Band minimum with Rashba spin–orbit coupling and a Zeeman term, in a centred rectangular lattice with plane group cm

A spin-½ particle in the infinite plane has H = p² + 0.6 p₁σy − 0.6 p₂σx + 0.2 σz + V, where p₁ and p₂ are the components of −i∇ along ∇x and across it (on the side of ∇y), and

V = −3 C₁ − C₂
C₁ = cos x sin y
C₂ = cos 3x cos y

The coordinates are the phases bᵢ·r of the conventional cell's reciprocal basis, so ∇² = ∂x² + 1.5∂y², with energies in units of ħ²b₁²/2m. Reciprocal vectors G = (h, j) have integer entries with h + j even, and |G|² = h² + 1.5j². Bound its least energy E₁ over all Bloch vectors. Γ is the point k = 0.

Bounds are rounded outwards (lower ones down, upper ones up), and squared distances are rounded up. Percentages come from the printed numbers.

Term by term V ≥ −(3×1 + 1×1) = −4, and subdividing the cell proves V ≥ v = −3.17. First bound E₀, the least energy of p² + V, whose eigenfunction is positive and so fully symmetric.

function | t = p² | mean square
f₁ = 1 | 0 | 1
f₂ = cos x sin y | 2.5 | 1/4
f₃ = cos 2x | 4 | 1/2
f₄ = cos 2y | 6 | 1/2
f₅ = cos 2x cos 2y | 10 | 1/4
f₆ = cos 2x sin 2y | 10 | 1/4
f₇ = cos 3x cos y | 10.5 | 1/4
f₈ = cos 4x sin 2y | 22 | 1/4

C₁f₁ = f₂
C₂f₁ = f₇
Vf₁ = −3 f₂ − f₇
C₁f₂ = (1/4) f₁ + (1/4) f₃ − (1/4) f₄ − (1/4) f₅
C₂f₂ = (1/4) f₆ + (1/4) f₈
Vf₂ = −0.75 f₁ − 0.75 f₃ + 0.75 f₄ + 0.75 f₅ − 0.25 f₆ − 0.25 f₈

Orthogonal to f₁ and f₂, p² + V ≥ t + v ≥ 2.5 − 3.17 = −0.67. So E = −0.953 is a lower bound if the Schur complement of p² + V − E on f₁ and f₂ is nonnegative. Each other function lowers that by at most the product of its couplings over t + v − E, which leaves [[a, b], [b, c]], with
a = 0.953 − 0.25/8.283 ≥ 0.9228
c = 0.86325 − 0.28125/1.783 − 0.28125/3.783 − 0.15625/7.783 − 0.015625/19.783 ≥ 0.6102
b = −0.75
As a > 0 and ac ≥ b², E₀ ≥ −0.953. From above, f₁ + u f₂ has energy (−1.5 u + 0.625 u²)/(1 + 0.25 u²), and u = 0.94 gives E₀ ≤ −0.702. More functions give −0.8132 ≤ E₀ ≤ −0.8131.

Without V the least energy is min [p² − √(0.36 p² + 0.04)] = −0.2, so E₁ ≥ −3.370. Multiplying the minimizing spinor plane wave by that eigenfunction gives E₁ ≤ E₀ − 0.2 ≤ −1.013. Completing squares, H = (p₁ + 0.3σy)² + (p₂ − 0.3σx)² − 0.18 + 0.2σz + V. A gauge field, even a matrix one, can't bring the kinetic energy below that of the spinor's modulus, so this diamagnetic inequality gives E₁ ≥ E₀ − 0.18 − 0.2 ≥ −1.194. Or give a share s of p² to the spin terms and the rest to V, and add the two parts' least energies. These rows include the best of s = 0.1, 0.2, …, 0.9:

s | spin part ≥ | lattice part ≥ | E₁ ≥
0.1 | −0.912 | −0.883 | −1.795
0.3 | −0.334 | −1.056 | −1.390
0.5 | −0.236 | −1.297 | −1.533

V's symmetries, with the spin turned to match and time reversed for each reflection, leave 1/2 of the zone, a polygon with corners (1, 0), (−1, 0), (1, 1/6), (0, 5/6) and (−1, 1/6). Keep 138 spinor waves, and use H ≥ p² − 0.6 |p| − 3.37 on the rest, with |p| ≥ |G| − max |k|, in a Schur complement at energy 1.1, to get a lower matrix. Cut the domain into cells, and let μ be the lower matrix's least eigenvalue at k, which is at most the lowest band there. For any point c, μ − |k − c|² is concave in k, so its least value at the corners bounds the whole cell. With rounded entries, eight triangles give E₁ ≥ −1.382:

corners | μ there | c | squared distance to c | least difference
(0, 0), (−1, 0), (0, 1/12) | −1.088, −0.920, −1.087 | (−0.42, 0.04) | 0.179, 0.339, 0.180 | −1.267
(0, 1/12), (−1, 0), (−1, 1/6) | −1.087, −0.920, −0.935 | (−0.43, 0.11) | 0.186, 0.344, 0.330 | −1.273
(0, 1/12), (0, 5/6), (−1, 1/6) | −1.087, −0.935, −0.935 | (−0.39, 0.39) | 0.294, 0.447, 0.447 | −1.382
(1/2, 5/12), (0, 5/6), (0, 1/12) | −1.006, −0.935, −1.087 | (0.03, 0.39) | 0.222, 0.296, 0.142 | −1.231
(1/2, 5/12), (1, 1/6), (0, 5/6) | −1.006, −0.935, −0.935 | (0.5, 0.5) | 0.011, 0.417, 0.417 | −1.352
(1, 0), (0, 0), (0, 1/12) | −0.920, −1.088, −1.087 | (0.42, 0.04) | 0.339, 0.179, 0.180 | −1.267
(1, 0), (1/2, 5/12), (0, 1/12) | −0.920, −1.006, −1.087 | (0.42, 0.05) | 0.341, 0.209, 0.179 | −1.266
(1, 0), (1, 1/6), (1/2, 5/12) | −0.920, −0.935, −1.006 | (0.71, 0.24) | 0.171, 0.093, 0.091 | −1.097

Ritz's value at about (0.006, 0), found by the bisection below, gives E₁ ≤ −1.087669. The slack is the distance to the best upper bound, as a share of E₀ − E₁ ≈ 0.275. Now bisect the worst cell repeatedly, each half keeping its parent's bound if that is better. Here the corner values and distances aren't rounded.

method | E₁ ≥ | slack | time
diamagnetic | −1.194 | 39% | –
sharing, s = 0.3 | −1.390 | 110% | –
three triangles | −1.938 | 309% | 77 ms
eight triangles | −1.381 | 107% | 0.3 s
30 triangles | −1.126 | 14% | 1.1 s
120 triangles | −1.08786 | 0.069% | 3.6 s
500 triangles | −1.087670 | 0.00036% | 15 s

So −1.087670 ≤ E₁ ≤ −1.087669. At Γ the band is at least −1.087665, so the minimum isn't there. The spin terms gain between 1.37 and 1.38 times what they do without V. At other couplings:

spin–orbit terms times | E₀ − E₁ | without V | a near-best k
0.5 | [0.217, 0.218] | 0.200 | (0.0005, 0)
1 | [0.274, 0.275] | 0.200 | (0.01, 0)
1.5 | [0.393, 0.400] | 0.252 | (0.50, 0)